A rational local energy for an oscillator with a non-polynomial term in four dimensions

(a) A particle in four dimensions has H = −∇² + V with V = r²/2 − 2/(1 + r²) + 2/(1 + r²)² (ħ²/2m = 1). E₀ is its lowest energy. Bound E₀ by Barta's inequality, with a polynomial factor in the positive function, and by a trial state.
(b) E₀ is its lowest energy with angular momentum ℓ = 2. The rest is as in (a).

Bounds are rounded outwards (lower ones down, upper ones up). Gaps and percentages come from the rounded numbers as printed.

(a) The ground state has no node, so work among radial states. Here ∇²ψ = ψ″ + 3ψ′/r, with weight r³. Put y = 1/(1 + r²) ∈ (0, 1], so that y′ = −2ry², r² = 1/y − 1 and V = 1/(2y) − 1/2 − 2y + 2y².

If ψ > 0 and U = Hψ/ψ, the energy of any gψ is ∫ψ²(g′² + Ug²) with the same weight, so E₀ ≥ inf U.

Take ψ = φ = y^(4/3). Then
  ψ′/φ = −8ry/3
  ∇²ψ/φ = 16y/9 − 112y²/9
  U = 1/(2y) − 1/2 − 34y/9 + 130y²/9
  y(U − 33/25) = 1/2 − 91y/50 − 34y²/9 + 130y³/9 = (y − 3/10)²(122/45 + 130y/9) + (98/45)(y − 12/35)² ≥ 0
so E₀ ≥ 33/25 = 1.32.

Take ψ = (1 − 4y/3 + 2y²/3)φ with φ = y^(4/3). It is positive, as 1 − 4y/3 + 2y²/3 = (2/3)(y − 1)² + 1/3. Then
  ψ′/φ = r(−8y/3 + 56y²/9 − 40y³/9)
  ∇²ψ/φ = 16y/9 − 784y²/27 + 560y³/9 − 1040y⁴/27
  U = (1/(2y) − 7/6 − 25y/9 + 901y²/27 − 596y³/9 + 1076y⁴/27)/(1 − 4y/3 + 2y²/3)
  y(3 − 4y + 2y²)(U − 9/5) = 3/2 − 89y/10 − 17y²/15 + 4343y³/45 − 596y⁴/3 + 1076y⁵/9 = (y − 3/10)²[(y − 2/3)²(4384/135 + 1076y/9) + (277814/212625 − 166y/675)] + (289/945)(y − 222/425)² ≥ 0
so E₀ ≥ 9/5 = 1.8.

Upper bound. The mean energy of any trial state is at least E₀. The state ψ = y^a has ⟨yⁿ⁺¹⟩/⟨yⁿ⟩ = (2a + n − 2)/(2a + n), and kinetic energy 8a(a − 1)/(2a + 1). So ⟨H⟩ = 8a(a − 1)/(2a + 1) + (2a − 1)/(2(2a − 3)) − 1/2 − 2(a − 1)/a + 2(a − 1)(2a − 1)/(a(2a + 1)), which has a minimum near a = 1.88, and a = 2 gives E₀ ≤ 16/5 + 3/2 − 1/2 − 1 + 3/5 = 19/5 = 3.8.

A more flexible state does better. Take ψ = (1 − y)φ with φ = y^(5/2), so that ψ′/φ = r(7y² − 5y). Averaging over the normalized φ², ⟨yⁿ⁺¹⟩/⟨yⁿ⟩ = (n + 3)/(n + 5), so ⟨1/y⟩ = 2, ⟨y⟩ = 3/5, ⟨y²⟩ = 2/5, ⟨y³⟩ = 2/7 and ⟨y⁴⟩ = 3/14. Then
  norm = ⟨1 − 2y + y²⟩ = 1 − 6/5 + 2/5 = 1/5
  kinetic = ⟨25y − 95y² + 119y³ − 49y⁴⟩ = 15 − 38 + 34 − 21/2 = 1/2
  potential = ⟨1/(2y) − 3/2 − y/2 + 11y²/2 − 6y³ + 2y⁴⟩ = 1 − 3/2 − 3/10 + 11/5 − 12/7 + 3/7 = 4/35
and E₀ ≤ (1/2 + 4/35)/(1/5) = 43/14 < 3.08.

So 1.80 ≤ E₀ ≤ 3.08, a gap of 48% of the zero-point energy (2.65). Numerically (uncertified) E₀ ≈ 2.437. On the same scale the lower bounds 1.32 and 1.80 miss it by 42% and 24%, and the upper bounds 3.80 and 3.08 by 51% and 24%.

(b) Writing ψ = r²Yf(r), with Y a spherical harmonic, makes f a radial function in 8 dimensions, with ∇²f = f″ + 7f′/r and weight r⁷.

If f > 0 and U = Hf/f, the energy of any gf is ∫f²(g′² + Ug²) with the same weight, so E₀ ≥ inf U.

Take f = φ = y^(5/2). Then
  f′/φ = −5ry
  ∇²f/φ = −5y − 35y²
  U = 1/(2y) − 1/2 + 3y + 37y²
  y(U − 4) = 1/2 − 9y/2 + 3y² + 37y³ = (y − 1/6)²(143/24 + 37y) + (75/8)(y − 17/90)² ≥ 0
so E₀ ≥ 4.

Take f = (1 − 5y/2 + 2y²)φ with φ = y^(5/2). It is positive, as 1 − 5y/2 + 2y² = 2(y − 5/8)² + 7/32. Then
  f′/φ = r(−5y + 35y²/2 − 18y³)
  ∇²f/φ = −5y − 105y²/2 + 423y³/2 − 198y⁴
  U = (1/(2y) − 7/4 + 21y/4 + 117y²/2 − 441y³/2 + 202y⁴)/(1 − 5y/2 + 2y²)
  y(2 − 5y + 4y²)(U − 907/204) = 1 − 632y/51 + 6677y²/204 + 5060y³/51 − 441y⁴ + 404y⁵ = (y − 1/6)²[404y(y − 1/2)² + (293/3)(y − 3/5)² + 21/25 + 177y/85] + 245y²/459 ≥ 0
so E₀ ≥ 907/204 > 4.44.

Upper bound. The state f = y^a has ⟨yⁿ⁺¹⟩/⟨yⁿ⟩ = (2a + n − 4)/(2a + n), and kinetic energy 16a(a − 2)/(2a + 1). So ⟨H⟩ = 16a(a − 2)/(2a + 1) + (2a − 1)/(2(2a − 5)) − 1/2 − 2(a − 2)/a + 2(a − 2)(2a − 3)/(a(2a + 1)), which has a minimum near a = 2.88, and a = 3 gives E₀ ≤ 48/7 + 5/2 − 1/2 − 2/3 + 2/7 = 178/21 < 8.48.

A more flexible state does better. Take f = (1 − y)φ with φ = y³, so that f′/φ = r(8y² − 6y). Averaging over the normalized φ², ⟨yⁿ⁺¹⟩/⟨yⁿ⟩ = (n + 2)/(n + 6), so ⟨1/y⟩ = 5, ⟨y⟩ = 1/3, ⟨y²⟩ = 1/7, ⟨y³⟩ = 1/14 and ⟨y⁴⟩ = 5/126. Then
  norm = ⟨1 − 2y + y²⟩ = 1 − 2/3 + 1/7 = 10/21
  kinetic = ⟨36y − 132y² + 160y³ − 64y⁴⟩ = 12 − 132/7 + 80/7 − 160/63 = 128/63
  potential = ⟨1/(2y) − 3/2 − y/2 + 11y²/2 − 6y³ + 2y⁴⟩ = 5/2 − 3/2 − 1/6 + 11/14 − 3/7 + 5/63 = 80/63
and E₀ ≤ (128/63 + 80/63)/(10/21) = 104/15 < 6.94.

So 4.44 ≤ E₀ ≤ 6.94, a gap of 45% of the height above the bottom of the well (5.58). Numerically (uncertified) E₀ ≈ 5.373. On the same scale the lower bounds 4.00 and 4.44 miss it by 25% and 17%, and the upper bounds 8.48 and 6.94 by 56% and 28%.